A lower bound on the ²D° energy of Hf⁶⁷⁺, starting from three moments of the distance between electrons

In Hf⁶⁷⁺, N = 5 electrons move around a fixed nucleus of charge Z = 72. In atomic units their nonrelativistic Hamiltonian is H = Σ h_i + Σ 1/r_ij, with h = −½∇² − Z/r and the second sum over the 10 pairs. We bound E, the lowest energy with total spin S = 1/2, orbital angular momentum L = 2 and odd parity, in the continuum and not just in a basis set. H conserves those and the z components of S and L, so we fix them all. States and levels of H always mean those of this sector. Working is shown rounded, but the final bounds have been verified in interval arithmetic from the exact integrals. Bounds on E are rounded outwards, and the windows between them come from the printed numbers. Some other working uses unrounded values, so its last digits may not match, and a number printed as zero may only be small.

Shells and pairs
The levels of h are −Z²/2n², which is −2592 for the K shell (1s) and −648 for the L shell (2s and 2p). Call everything orthogonal to them external, or X. There h ≥ −Z²/18 = −288.0. The lowest occupation of the shells is K²L³, with a one-electron energy of −(11/8)Z² = −7128. Its only ²D° term comes from the configuration 1s² 2p³.

The mean of any function of r₁₂ in a pair state is a combination of the direct and exchange radial integrals F^k and G^k of its k-th Legendre component. For Z = 1 these are:
integral | r₁₂ | 1/r₁₂ | 1/r₁₂²
F⁰(1s,1s) | 35/16 | 5/8 | 2/3
F⁰(1s,2s) | 1007/162 | 17/81 | 0.09007
G⁰(1s,2s) | −896/19683 | 16/729 | 512/10935
F⁰(1s,2p) | 2549/486 | 59/243 | 0.08833
G¹(1s,2p) | −896/2187 | 112/2187 | 256/3645
F⁰(2s,2s) | 2167/256 | 77/512 | 4/105
F⁰(2s,2p) | 2001/256 | 83/512 | 17/420
G¹(2s,2p) | −837/256 | 45/512 | 3/56
F⁰(2p,2p) | 1815/256 | 93/512 | 11/210
F²(2p,2p) | −165/256 | 45/512 | 2/21

They scale as 1/Z, Z and Z². Here are the pair states at Z = 72, with the mean number of pairs that the ²D° term has in each.
pair | number | integrals | ⟨r₁₂⟩ | ⟨1/r₁₂⟩ | ⟨1/r₁₂²⟩
1s² ¹S | 1 | F⁰ | 0.03038 | 45.00 | 3456
1s2s ¹S | 0 | F⁰ + G⁰ | 0.08570 | 16.69 | 709.6
1s2s ³S | 0 | F⁰ − G⁰ | 0.08697 | 13.53 | 224.2
1s2p ¹P° | 3/2 | F⁰ + (1/3)G¹ | 0.07095 | 18.71 | 579.3
1s2p ³P° | 9/2 | F⁰ − (1/3)G¹ | 0.07474 | 16.25 | 336.5
2s² ¹S | 0 | F⁰ | 0.1176 | 10.83 | 197.5
2s2p ¹P° | 0 | F⁰ + (1/3)G¹ | 0.09342 | 13.78 | 302.4
2s2p ³P° | 0 | F⁰ − (1/3)G¹ | 0.1237 | 9.562 | 117.3
2p² ¹S | 0 | F⁰ + (2/5)F² | 0.09489 | 15.61 | 469.0
2p² ³P | 3/2 | F⁰ − (1/5)F² | 0.1003 | 11.81 | 172.8
2p² ¹D | 3/2 | F⁰ + (1/25)F² | 0.09811 | 13.33 | 291.3
The pairs 2s² ¹S and 2p² ¹S have the same symmetry. The element between them, −G¹(2s,2p)/√3, is 0.02622 for r₁₂ and −3.654 for 1/r₁₂.

The upper bound
Summed over the pairs, the repulsion is 45.00 + (3/2)·18.71 + (9/2)·16.25 + (3/2)·11.81 + (3/2)·13.33 = 183.9, so the hydrogenic state has the energy −6944.1. With Z − q in place of Z in its orbitals, it has −(11/8)(Z² − q²) + 2.554(Z − q). That is least at q = 0.929, and gives E ≤ −6945.2. Hydrogenic orbitals with the separate charges 71.6 for 1s and 69.7 for 2p give E ≤ −6946.2.

A first lower bound
Bazley's inequality says that 1/r₁₂ ≥ Π(Π r₁₂ Π)⁻¹Π for any projector Π on pair states. For each pair we may choose Π according to where the other electrons are, since that commutes with everything that acts on the pair. Take Π to project on the KK, KL or LL pair states, whichever makes the number of K electrons 2. The resulting Hamiltonian conserves the occupation of the shells. With two K electrons, each pair within the K and L shells keeps a repulsion of 1/⟨r₁₂⟩. The exception is 2s² ¹S with 2p² ¹S, whose 2 × 2 matrix has to be inverted. That gives them 9.064 and 11.23, with −2.504 between them. All other pairs keep nothing.

In K²L³ the repulsion kept is 32.91 + (3/2)·14.09 + (9/2)·13.38 + (3/2)·9.974 + (3/2)·10.19 = 144.5, which gives an energy of −6983.5. In K²L²X, the K and L electrons must have spin 0 or 1. Of such terms, 1s² 2s² with 1s² 2p² ¹S keeps the least repulsion, 32.91 + 11.67 + 3·11.50 + 9.064 = 88.1 in 1s² 2s², likewise 98.4 in 1s² 2p², and −2.5 between them. The lower eigenvalue of that matrix is 87.6. In the same way, each other occupation that occurs in the sector has a floor under its energy.
occupation | one-electron energy ≥ | lowest term | repulsion kept | floor
K²L²X | −6768.0 | 1s² 2s² with 1s² 2p² ¹S | 87.6 | −6680.4
K²LX² | −6408.0 | 1s² 2s ²S | 56.0 | −6352.0
KL⁴ | −5184.0 | – | 0 | −5184.0
KL³X | −4824.0 | – | 0 | −4824.0
KL²X² | −4464.0 | – | 0 | −4464.0
L⁵ | −3240.0 | – | 0 | −3240.0
L⁴X | −2880.0 | – | 0 | −2880.0
L³X² | −2520.0 | – | 0 | −2520.0
Of the remaining occupations that symmetry doesn't rule out, K²X³ has the lowest floor, −6015.1.
Every floor is higher, so E ≥ −6983.5.

Spending the spare energy
The other occupations have energy to spare, and we can trade it for more repulsion in the lowest one. Write V = 1/r₁₂, W = Π(Π r₁₂ Π)⁻¹Π and Q = 1 − Π. Bazley's inequality loses Δ = ΠVΠ − W. For any operator Y, expanding (1 − r₁₂Y)†V(1 − r₁₂Y) ≥ 0 gives V ≥ Y + Y† − Y†r₁₂Y. With Y = (1 − τ)W + τVΠ, that is V ≥ ΠVΠ − (1 − τ)²Δ + τ(QVΠ + ΠVQ). The last term takes the pair out of Π, and we remove it by completing a square with any κ > 0:
V ≥ ΠVΠ − (1 − τ)²Δ − τ²σ²/κ − κQ, where σ² = ΠV²Π − (ΠVΠ)².
The best τ is Δκ/(Δκ + σ²), which recovers τΔ. In return, a pair that is outside Π now attracts with strength κ. We use this only where the other electrons' shells are those of K²L³ less a pair in Π, with its own κ and τ for KK, KL and LL pairs, and keep Bazley's inequality elsewhere.

For example, 1s2p ³P° has Δ = 16.25 − 1/0.07474 = 2.87 and σ² = 336.5 − 16.25² = 72.4. For small κ a class of pairs recovers about κΔ²/σ². Q can be divided as well. Let a pair with both electrons external pay κ′ in place of κ. If σ′² is the share of σ² that comes from such states, then σ²/κ becomes (σ² − σ′²)/κ + σ′²/κ′. Finding σ′² takes further exact integrals, beyond the three moments. Summed over the pairs:
pairs | Δ | σ² | σ′² | Δ²/σ²
KK | 12.1 | 1431 | 993 | 0.10
KL | 19.9 | 670 | 249 | 0.59
LL | 7.47 | 220 | 128 | 0.25

Each other occupation pays for every pair whose removal leaves the same shells as removing a pair from K²L³. Its spare energy, the height of its floor above −6983.5, has to cover both that payment and the gain in the bound.
occupation | spare energy | payment
K²L²X | 303.0 | 2κ_KL + 2κ_LL
K²LX² | 631.5 | κ′_LL
KL⁴ | 1799 | 4κ_KK + 6κ_KL
KL³X | 2159 | κ_KK + 3κ_KL
KL²X² | 2519 | κ′_KL
L⁵ | 3743 | 10κ_KK
L⁴X | 4103 | 4κ_KK
L³X² | 4463 | κ′_KK

The occupation with the least to spare for each payment is K²L²X. A unit of its spare energy buys at first 0.59/2 = 0.29 from KL pairs or 0.25/2 = 0.13 from LL pairs, if κ′ = κ. It pays nothing for KK pairs, so only the other occupations limit κ_KK. We optimize the prices in several forms, to two digits, and note which occupation has the least left over.
form | κ_KK | κ_KL | κ_LL | κ′_KK | κ′_KL | κ′_LL | least left over | gain
all equal | 70 | 70 | 70 | 70 | 70 | 70 | K²L²X | 23.0
only KK pairs | 370 | 0 | 0 | 370 | 0 | 0 | L⁵ | 9.2
only KK and KL pairs | 240 | 130 | 0 | 240 | 130 | 0 | K²L²X | 23.9
only KK and LL pairs | 370 | 0 | 140 | 370 | 0 | 140 | K²L²X | 15.3
κ′ = κ in each class | 310 | 87 | 50 | 310 | 87 | 50 | K²L²X | 27.7
all free | 300 | 91 | 44 | 4400 | 2400 | 590 | K²L²X | 32.3

The proof
KK pairs: σ²/κ is 438/300 + 993/4400 = 1.69, so take τ = 0.88 ≈ 12.1/(12.1 + 1.69). The loss is 0.12²·12.1 + 0.88²·1.69 = 1.48.
KL pairs: σ²/κ is 420/91 + 249/2400 = 4.72, so take τ = 0.81 ≈ 19.9/(19.9 + 4.72). The loss is 0.19²·19.9 + 0.81²·4.72 = 3.82.
LL pairs: σ²/κ is 92.4/44 + 128/590 = 2.32, so take τ = 0.76 ≈ 7.47/(7.47 + 2.32). The loss is 0.24²·7.47 + 0.76²·2.32 = 1.77.
So K²L³ keeps a repulsion of 183.9 − 7.0 = 176.9, for an energy of −6951.1. After paying, the lowest other floors are −6680.4 − 2·91 − 2·44 = −6950.4 for K²L²X, −6352.0 − 590 = −6942.0 for K²LX² and −5184.0 − 4·300 − 6·91 = −6930.0 for KL⁴.

Result
−6951.2 ≤ E ≤ −6946.2. The window of 5.0 is 2.7% of the hydrogenic state's repulsion, where Bazley's inequality alone left 37.3. For comparison, we try the hydrogenic states of six other terms, each at its best q. Three come out below our window, and the highest of those is 1s² 2s 2p² ²D. It has a repulsion of 2.440Z, so with q = 0.887 its energy is at most −6953.4. That proves that the lowest ²D° state lies at least 2.2 above the lowest ²D state.